Lehmann's bounds on three ¹Σ⁺ levels of CH⁵⁺ at R = 0.8 bohr

Two electrons move in the continuum around fixed nuclei: C and H are a distance R apart, where R = 0.8. In atomic units Ĥ = h₁ + h₂ + 1/r₁₂, with h = −∇²/2 − 6/r_C − 1/r_H. Energies omit the nuclear repulsion, 6/0.8 = 7.5. The point group is C∞v, of whose rotations about the z axis only multiples of 45° are used to sort the states. In the sector ¹Σ⁺ (totally symmetric), the levels are E₀ ≤ E₁ ≤ …, with each multiplet counted once. Enclose the lowest few together.

Energy bounds are rounded outwards (lower ones and ρ down, upper ones up), and certified gaps are rounded up. Heights above E₀ and their percentages come from the printed bounds.

The states of h below −2.1 are counted by the eigenvalues above 1 of its Birman–Schwinger kernel. Expanding that in 1300 Sturmians, with a bound on the rest, shows that eigenvalue number 15 is at most 0.881, so there are only 14: 6×σ + 3×π + δ. Gaussian orbitals |i⟩ approximate those, and 3×π + 5×σ + δ more, marked °, allow for correlation. Bounds on their residuals prove h ≥ Σ eᵢ|i⟩⟨i| − 2.1(1 − P), where P projects on all 27. These are the main ones used below, with their radius about the centre of charge, their mean inverse distance from each kind of centre (which shows where they sit) and their e:

orbital | √⟨r²⟩ | ⟨1/r_C⟩ | ⟨1/r_H⟩ | e
1σ | 0.309 | 6.00 | 1.26 | −19.256
2σ | 0.828 | 1.59 | 2.04 | −6.319
3σ | 1.05 | 1.55 | 0.75 | −5.242
4σ | 1.5 | 0.86 | 1.02 | −2.900
5σ | 1.9 | 0.73 | 0.81 | −2.749
6σ | 2.3 | 0.71 | 0.45 | −2.437
7σ° | 1.5 | 1.37 | 1.30 | −0.825

Without repulsion a configuration has its bare energy, the sum of its e. A state with an electron outside P is only known to lie above −19.256 − 2.1 = −21.356, a ceiling on every bound from these orbitals. Bazley's projection restores part of the repulsion: by Cauchy–Schwarz, 1/r₁₂ is at least the operator that is (Q r₁₂ Q)⁻¹ on a set Q of configurations and 0 elsewhere, so that replacement lowers every level.

Alone in Q, a configuration is lifted by 1/⟨r₁₂⟩, which is less than its true ⟨1/r₁₂⟩, while the others stay at their bare energies. The lowest few are:

sector | configuration | bare | ⟨r₁₂⟩ | bare + 1/⟨r₁₂⟩ | ⟨1/r₁₂⟩
¹Σ⁺ | (1σ)² | −19.256 − 19.256 = −38.512 | 0.3648 | −35.77 | 3.75
¹Σ⁺ | 1σ 2σ | −19.256 − 6.319 = −25.575 | 0.8419 | −24.39 | 1.60
¹Σ⁺ | 1σ 3σ | −19.256 − 5.242 = −24.498 | 0.9442 | −23.44 | 1.49
¹Σ⁺ | 1σ 4σ | −19.256 − 2.900 = −22.156 | 1.484 | −21.48 | 0.867
¹Σ⁺ | 1σ 5σ | −19.256 − 2.749 = −22.005 | 1.841 | −21.46 | 0.724
¹Σ⁺ | 1σ 6σ | −19.256 − 2.437 = −21.693 | 2.066 | −21.21 | 0.690
¹Σ⁺ | 1σ 7σ° | −19.256 − 0.825 = −20.081 | 1.284 | −19.30 | 1.38

That projection supplies a ρ ≤ Eₙ. Take the lowest n Ritz functions ψ of K correlated Gaussians, with upper bounds λ and residuals r = (Ĥ − λ)ψ. If their matrix of (Ĥ − x)(Ĥ − ρ) has k negative eigenvalues, then at least k levels lie between x and ρ, so Eₙ₋ₖ > x. That is Lehmann's bound. Even with half its kinetic energy, h is certified to stay above −38. So with T the electrons' kinetic energy and any s > 0, Ĥ + c ≥ (T + s)/2 for c = 76 + s/2. Dividing the product by Ĥ + c gives a weighted bound, in which (ρ + c)μ takes the place of ‖r‖² when x is near λ, for a certified μ ≥ 2⟨r|(T + s)⁻¹|r⟩. For comparison, "one by one" estimates the gap from applying that to single functions from the top down, each taking as its ρ the better of the result for the level above and Bazley's bound on it.

¹Σ⁺ has 11·12/2 (σ⊗σ) + 6·7/2 (π⊗π) + 2·3/2 (δ⊗δ) = 90 configurations. With Q made from the lowest orbitals:

orbitals | size of Q | E₀ ≥ | E₁ ≥ | E₂ ≥ | E₃ ≥
1 | 1 | −35.771 | −25.575 | −24.498 | −22.156
2 | 3 | −35.734 | −24.498 | −24.364 | −22.156
4 | 4 | −35.727 | −24.498 | −24.360 | −22.156
5 | 7 | −35.674 | −24.359 | −23.391 | −22.156
7 | 16 | −35.663 | −24.310 | −23.387 | −21.693
14 | 28 | −35.647 | −24.308 | −23.343 | −21.478
19 | 56 | −35.539 | −24.226 | −23.256 | −21.398
27 | 90 | −35.167 | −24.134 | −23.168 | −21.377

Take n = 3, ρ = −21.377, s = 20 and c = 86. In brackets is each Ritz value's gap to its weighted lower bound, with both rounded outwards:

K | λ₀ | λ₁ | λ₂ | seconds
12 | −34.817 (1.377) | −23.814 (10.717) | −22.924 (10.296) | 0.7
24 | −34.902 (0.183) | −24.034 (2.152) | −23.101 (1.790) | 1.3
48 | −34.915 (0.025) | −24.078 (0.234) | −23.123 (0.230) | 3.3
96 | −34.9174 (0.0018) | −24.082 (0.022) | −23.126 (0.021) | 8.5
192 | −34.91756 (0.00024) | −24.0830 (0.0023) | −23.1270 (0.0030) | 26
384 | −34.917583 (0.000026) | −24.08308 (0.00044) | −23.12704 (0.00057) | 95

At K = 384, the certified gaps compare with the estimates from the matrix's diagonal alone:

level | ‖r‖²/(ρ − λ) | unweighted gap | μ(ρ + c)/(ρ − λ) | weighted gap | one by one
E₀ | 5.85/13.540583 ≈ 0.43 | 0.44 | 5.18×10⁻⁶·64.623/13.540583 ≈ 2.5×10⁻⁵ | 0.000026 | 3.0×10⁻⁵
E₁ | 5.22/2.70608 ≈ 1.9 | 2.7 | 1.78×10⁻⁵·64.623/2.70608 ≈ 0.00043 | 0.00044 | 0.0012
E₂ | 6.36/1.75004 ≈ 3.6 | 2.9 | 1.50×10⁻⁵·64.623/1.75004 ≈ 0.00055 | 0.00057 | 0.00055

level | leading configurations (uncertified) | best enclosure | height above E₀
E₀ | (1σ)² 99% | [−34.917609, −34.917583] | —
E₁ | 1σ 2σ 97% | [−24.08352, −24.08308] | [10.834063, 10.834529] (±0.0022%)
E₂ | 1σ 3σ 96% | [−23.12761, −23.12704] | [11.789973, 11.790569] (±0.0025%)